Which solvable potential comes closest to an ion with a frozen exponential core?

In the continuum in three dimensions, H = −½∇² + V(r) in atomic units, with V(r) = −2/r − 2(1/r + 6)e^(−12r). With n radial nodes, bound the levels (n = 2, ℓ = 1), (n = 0, ℓ = 4), (n = 3, ℓ = 0) and (n = 2, ℓ = 3) by pointwise comparison with solvable potentials. Errors, in brackets, are relative to the binding energy.

Bounds are rounded outwards (lower ones down, upper ones up). Errors and the gap come from the printed numbers; errors marked "under" are worst cases, rounded up.

Let U be V plus the centrifugal term. If U − W ≥ c everywhere, min–max puts each level above c plus W's level, and U − W ≤ c puts it below. Each c is proved in interval arithmetic, for rounded parameters. Only some of the forms tried are listed. On each side the last is the best, leaving aside any that barely improves on a simpler one. Errors are measured from the middle of the node count's interval.

For n = 2, ℓ = 1, U = −2/r − 2(1/r + 6)e^(−12r) + 1/r², and a validated node count gives −0.125182 < E < −0.125181.
- The Kratzer form, W = ½[s(s − 1)/r² − b/r], has the level ½[−b²/(2n + 2s)²]. With s = 1.93 and b = 3.95: W = 0.89745/r² − 1.975/r and U − W ≥ −0.00153, tightest at r ≈ 8.2. Adding ½[−(3.95/7.86)²] ≈ −0.12628 gives E ≥ −0.1279 (2.2%).
- The oscillator form, W = ½[s(s − 1)/r² + b²r²], has the level ½[b(4n + 2s + 1)]. With s = 2 and b = 0.0144: W = 1/r² + 0.00010368r² and U − W ≤ −0.1409, tightest at r ≈ 21. Adding ½[0.0144·13] ≈ 0.0936 gives E ≤ −0.047 (62%).
- Coulomb, with s = 2 and b = 4: W = 1/r² − 2/r and U − W ≤ 0, tightest at r = ∞. Adding ½[−(4/8)²] ≈ −0.125000 gives E ≤ −0.12500 (0.14%).
- From above, the search found no gain from moving s away from 2 in the Coulomb and oscillator forms.
The gap is 2.3%. This is how far the two best curves lie from U:
r | 1.4 | 5.9 | 12 | 15 | 19
probability inside r | 2% | 15% | 51% | 83% | 97%
Kratzer, below | 0.03599 | 0.00024 | 0.00016 | 0.00032 | 0.00050
Coulomb, above | 7×10⁻⁷ | under 10⁻¹² | under 10⁻¹² | under 10⁻¹² | under 10⁻¹²

For n = 0, ℓ = 4, U = −2/r − 2(1/r + 6)e^(−12r) + 10/r², and a validated node count gives −0.0800000001 < E < −0.0799999999.
- Kratzer, with s = 4.97 and b = 3.96: W = 9.86545/r² − 1.98/r and U − W ≥ −0.000744, tightest at r ≈ 13. Adding ½[−(3.96/9.94)²] ≈ −0.079357 gives E ≥ −0.08011 (0.14%).
- Oscillator, with s = 5 and b = 0.0235: W = 10/r² + 0.000276125r² and U − W ≤ −0.19535, tightest at r ≈ 15. Adding ½[0.0235·11] ≈ 0.12925 gives E ≤ −0.0661 (17%).
- Coulomb, with s = 5 and b = 4: W = 10/r² − 2/r and U − W ≤ 0, tightest at r = ∞. Adding ½[−(4/10)²] ≈ −0.080000000000 gives E ≤ −0.08000000000 (under 2×10⁻⁷%).

For n = 3, ℓ = 0, U = −2/r − 2(1/r + 6)e^(−12r), and a validated node count gives −0.13314 < E < −0.13313.
- Kratzer, with s = 0.72 and b = 3.95: W = −0.1008/r² − 1.975/r and U − W ≥ −0.00156, tightest at r ≈ 0.12 and 8.1. Adding ½[−(3.95/7.44)²] ≈ −0.14093 gives E ≥ −0.1425 (7.0%).
- Coulomb, with s = 1 and b = 4: W = −2/r and U − W ≤ 0, tightest at r = ∞. Adding ½[−(4/8)²] ≈ −0.12500 gives E ≤ −0.1250 (6.1%).

For n = 2, ℓ = 3, U = −2/r − 2(1/r + 6)e^(−12r) + 6/r², and a validated node count gives −0.0555555565 < E < −0.0555555564.
- Kratzer, with s = 3.97 and b = 3.98: W = 5.89545/r² − 1.99/r and U − W ≥ −0.00024, tightest at r ≈ 21. Adding ½[−(3.98/11.94)²] ≈ −0.055556 gives E ≥ −0.05580 (0.44%).
- Oscillator, with s = 4 and b = 0.00666: W = 6/r² + 0.0000221778r² and U − W ≤ −0.08428, tightest at r ≈ 36. Adding ½[0.00666·17] ≈ 0.05661 gives E ≤ −0.0276 (50%).
- Coulomb, with s = 4 and b = 4: W = 6/r² − 2/r and U − W ≤ 0, tightest at r = ∞. Adding ½[−(4/12)²] ≈ −0.055555555556 gives E ≤ −0.05555555555 (1.6×10⁻⁶%).

By these comparisons, the step from (n = 3, ℓ = 0) up to (n = 2, ℓ = 1) is between −0.003 and 0.018, which leaves their order open.